Proving the ground-state spin of a seven-site cluster with 10 bonds as a site energy varies

The seven sites have one orbital each, and the 10 bonds are 1–2–3–4, 1–3, 1–4, 2–4, 2–6, 2–7, 3–5 and 3–6. The Hamiltonian is H = −t Σ hᵢⱼ + Σ εᵢnᵢ + U Σ nᵢ↑nᵢ↓, where hᵢⱼ = Σσ (c†ᵢσ cⱼσ + h.c.) hops along a bond. Here t = −1 and U = 6, so energies are in units of |t|. The site energy εᵢ is 1 on sites 1 and 4, and 0 elsewhere.

Let H(λ) be this Hamiltonian with the energy of sites 5 and 7 raised by λ. E(S) is the finite model's lowest energy with four electrons and total spin S. Which spin is lowest at each point of 0 ≤ λ ≤ 1?

Lower bounds are rounded down, intervals where the spin is proved are rounded inwards, and those that contain a crossing outwards. Percentages come from the printed intervals.

Values on a grid prove nothing in between, but each E is a minimum of functions linear in λ, and so is concave. It therefore lies above the chord through any two lower bounds, between their points, and below the straight line ⟨H(λ)⟩ of any one trial state, whose slope is that state's occupation of the shifted sites. The lower bounds below come from verified Cholesky factorizations (the numbers of multiplets are 196 for S = 0 and 210 for S = 1; 0.1 s in all), and the lines from the lowest state at each point, rounded upwards.

λ | E(0) ≥ | line above E(0) | E(1) ≥ | line above E(1) | other spins ≥
0 | −4.1803 | −4.1802 + 1.4638λ | −3.8889 | −3.8888 + 0.8447λ | −3.3818
0.45 | −3.5580 | −4.1438 + 1.302λ | −3.5560 | −3.8432 + 0.6385λ | −2.9461
0.5 | −3.4933 | −4.1353 + 1.2842λ | −3.5246 | −3.8331 + 0.6173λ | −2.9053
1 | −3.1507 | −3.6461 + 0.4956λ | −3.2643 | −3.6972 + 0.433λ | −2.5918

The lines above E(1) from λ = 0.5 and 1 meet at λ ≈ 0.7374, at a height of −3.3779. The nearest rival chord, under E(0), is at −3.3306 there and clears both ends too, so S = 1 on that whole interval. Between λ = 0.5 and 0.45, the chord under E(0) minus the line −3.8331 + 0.6173λ above E(1) goes from 0.03115 to −0.002685, which gives S = 1 from 0.5 down to 0.454. The points were chosen one at a time, each near the middle of a long stretch that was still open. Using every interval's chords and the lines from its two ends, they decide this much:

point added | proved | share of the range left open
0 and 1 | S = 0 on (0, 0.34); S = 1 on (0.81, 1) | 47%
0.5 | S = 0 on (0, 0.443); S = 1 on (0.459, 1) | 1.6%
0.45 | S = 0 on (0, 0.4528); S = 1 on (0.4533, 1) | 0.050%

The singlet and the triplet cross somewhere in 0.4528 ≤ λ ≤ 0.4533. At λ = 0.45 their lines' slopes are 1.302 and 0.6385, so raising λ favours the triplet.